Weighted clusters for the spin-1 bilinear-biquadratic model on the honeycomb lattice with third-neighbour bonds, J = (1, 0.6), b = 1.5

Spins 1 sit on the infinite honeycomb lattice with third-neighbour bonds. Its 2D cell has two sites (A1, A2), and A2(−1,0) is A2 shifted by (−1,0) cells. Each cell's six bonds form two symmetry classes:
class 1, J₁ = 1: A1–A2, A1–A2(−1,0), A1–A2(0,−1) (first neighbours, making a connected net)
class 2, J₂ = 0.6: A1–A2(1,−1), A1–A2(−1,1), A1–A2(−1,−1) (third neighbours, making separate nets)
H = Σ J [Sᵢ·Sⱼ + b (Sᵢ·Sⱼ)²] counts each bond once, with b = 1.5 and ħ = 1. Bound the ground-state energy per site, e.

Bounds are rounded outwards (lower ones down, upper ones up). Unless stated otherwise, gaps and percentages come from the printed numbers.

Let c₁, c₂ be the means of ⟨S·S⟩ over each class and q₁, q₂ those of ⟨(S·S)²⟩ over each class. Then e = 1.5 c₁ + 0.9 c₂ + 2.25 q₁ + 1.35 q₂. One bond has S·S = −2, −1, 1 at total spin 0, 1, 2, with levels 4, 0.5, 2.5 in class 1; 2.4, 0.3, 1.5 in class 2. Term by term, e ≥ (3/2) × 0.5 + (3/2) × 0.3 = 1.2000.

Any state bounds e from above. These repeat a unit along the given cell vectors, perhaps with commuting or disjoint gates on top, so that interval arithmetic can evaluate them on the infinite lattice.
optimized unit | repeated by | e ≤
two unentangled spins | (1,0) (0,1) | 3.6 + 10⁻⁶
two 10-site clusters | (4,−2) (1,2) | 3.4218
two 10-site clusters joined by five 3-site and one 2-site gate | (3,2) (2,−2) | 3.3498

For Anderson's cluster bound, spread one cell's total couplings, 3 for c₁, 1.8 for c₂, 4.5 for q₁ and 2.7 for q₂, over the matching terms in a cluster, to make an operator W. Averaged over its symmetry copies, ⟨W⟩ = 2e in the ground state, so e ≥ λ/2 for its lowest eigenvalue λ. The weights can be tuned, and other terms added with weights that cancel over equivalent places, since neither changes that average. These are six of 37 clusters tried with tuned weights, each the best trade-off of bound and simplicity in its size range, except IV, picked as a weaker contrast:
I, a square: A1, A2, A1(1,0), A2(0,−1)
II, a square with one of its 14 neighbours: A1, A2, A1(1,−1), A2(1,−1), A1(1,0)
III, a square with two of its 14 neighbours: A1, A2, A1(1,−1), A2(1,−1), A1(1,0), A2(0,−1)
IV, A1 with its six neighbours: A1, A2, A2(−1,0), A2(0,−1), A2(1,−1), A2(−1,1), A2(−1,−1)
V, a square with four of its 14 neighbours: A1, A2, A1(1,0), A2(0,−1), A1(1,−1), A2(1,−1), A1(−1,0), A2(0,1)
VI, a class-1 bond with eight of its ten neighbours: A1, A2, A1(1,0), A1(0,1), A2(−1,0), A2(0,−1), A1(1,−1), A1(−1,1), A2(1,−1), A2(−1,1)

The table has certified lower bounds on e, with the number of free weights in brackets. The gap is from a row's best bound to the best trial state's energy, relative to 1.4502, that state's depth below the infinite-temperature energy 4.8.
cluster | sites | bonds by class | equal weights | tuned weights | added pair terms | added four-site terms | gap | seconds
I | 4 | 3+1 | 2.3014 | 2.4119 (2) | none free | none free | 65% | <0.1
II | 5 | 4+2 | 2.4995 | 2.5117 (2) | 2.6318 (6) | 2.6318 (7) | 50% | 0.2
III | 6 | 6+3 | 2.8685 | none free | none free | none free | 33% | 0.1
IV | 7 | 3+3 | 2.6800 | none free | 2.7184 (2) | none free | 44% | 0.1
V | 8 | 6+5 | 2.6543 | 2.8879 (10) | 2.9007 (16) | 2.9025 (36) | 31% | 2
VI | 10 | 11+6 | 2.8481 | 2.9173 (8) | 2.9464 (16) | not run | 28% | 15
On VI, tuned weights close 14% of the gap from 2.8481 and added pair terms 5.8%. The 6 sites of III beat the 7 of IV by 0.1501.

Number the sites of VI from 1 to 10. Each row's terms share its weight evenly.
for | terms | equal weight | mean in a ground state of that W | tuned weight
c₁ | 1–2 | 3/11 | 0.015 | 0.5
c₁ | 1–5, 1–6, 2–3, 2–4 | 12/11 | −0.419 | 1
c₁ | 3–9, 4–10, 5–8, 6–7 | 12/11 | −0.409 | 1
c₁ | 7–9, 8–10 | 6/11 | −0.427 | 0.5
c₂ | 1–9, 1–10, 2–7, 2–8 | 1.2 | −0.542 | 1
c₂ | 3–6, 4–5 | 0.6 | −0.488 | 0.8
q₁ | 1–2 | 9/22 | 1.387 | 0.7
q₁ | 1–5, 1–6, 2–3, 2–4 | 18/11 | 1.066 | 1.7
q₁ | 3–9, 4–10, 5–8, 6–7 | 18/11 | 1.075 | 1.5
q₁ | 7–9, 8–10 | 9/11 | 1.066 | 0.6
q₂ | 1–9, 1–10, 2–7, 2–8 | 1.8 | 1.043 | 1.7
q₂ | 3–6, 4–5 | 0.9 | 1.058 | 1
Equal weights let q₁ be 1.066 on 7–9 but 1.387 on the equivalent 1–2. Tuning gives these two terms the weights 0.30 and 0.70, and both means become 1.089 in a mixture of the tuned W's lowest states. For total Sᶻ = 0, 1, 2, 3, 4, W's lowest levels are 5.8324, 5.8324, 5.8373, 5.9064, 5.9696, and no other sector goes below the least of them. With these rounded weights, interval Cholesky factorization proves W ≥ 5.8324, so e ≥ 2.9162. The table's 2.9173 comes from a separate certificate, with the weights tuned to seven decimals.

That optimum still tells apart operators that the lattice makes equivalent. Added terms equalize the sets (a) and (b) in turn, each the best of up to four tried, using six of the eight further free weights.
set | added terms | mean just before its turn | weight
(a) | S·S on 1–3, 1–4, 2–5, 2–6 | 0.033 | 0.07
(a) | S·S on 1–7, 1–8, 2–9, 2–10 | −0.043 | −0.1
(a) | S·S on 3–4, 5–6 | −0.276 | −0.09
(a) | S·S on 3–7, 4–8, 5–10, 6–9 | 0.197 | 0.12
(b) | (S·S)² on 1–3, 1–4, 2–5, 2–6 | 1.565 | 0.11
(b) | (S·S)² on 1–7, 1–8, 2–9, 2–10 | 1.482 | −0.18
(b) | (S·S)² on 3–4, 5–6 | 1.238 | −0.09
(b) | (S·S)² on 3–7, 4–8, 5–10, 6–9 | 1.780 | 0.16
The twelve earlier weights are now 0.56, 1.15, 0.83, 0.46, 1.29, 0.51, 0.73, 1.81, 1.34, 0.62, 1.96, 0.74. With this rounding, W ≥ 5.8915, so e ≥ 2.9457, a gain of 0.0295. With unrounded weights, the two steps bring 34% and 66% of the gain. The table's 2.9464 comes from a separate certificate, with all 16 free weights tuned to seven decimals.

The best lower bound is the table's entry for VI with added pair terms, whose certificate isn't printed. So 2.9464 ≤ e ≤ 3.3498, which is 0.2502 to 0.6536 below the unentangled state's 3.6.
uncertified mean | optimum of cluster VI | best trial state | difference × coefficient in e
c₁ | −0.2871 | −0.2558 | 0.0470
c₂ | −0.5670 | −0.0644 | 0.4523
q₁ | 1.1007 | 1.0430 | −0.1298
q₂ | 1.0451 | 1.0702 | 0.0339
The last column adds up to 0.4034, which is cluster VI's gap.

Retuning cluster V, without added terms, at other values of b gives these bounds, beside its uncertified means:
b | e ≥ | c₁ | c₂ | q₁ | q₂
0 | −3.0212 | −1.31 | −1.17 | 2.37 | 2.18
0.5 | −0.3591 | −1.24 | −1.13 | 2.14 | 2.04
1 | 1.5653 | −0.41 | −0.69 | 1.20 | 1.10
2 | 4.1335 | −0.29 | −0.40 | 1.03 | 1.02
2.5 | 5.3582 | −0.27 | −0.37 | 1.02 | 1.01
3.5 | 7.7828 | −0.25 | −0.34 | 1.01 | 1.00
Used as a trial state at another b, the original ground state has energy e + (1.5 q₁ + 0.9 q₂)(b − 1.5), which can't be below that row's bound. Since e ≤ 3.3498, b = 1 gives 1.5 q₁ + 0.9 q₂ ≤ (1.5653 − 3.3498)/(−0.5) ≤ 3.569.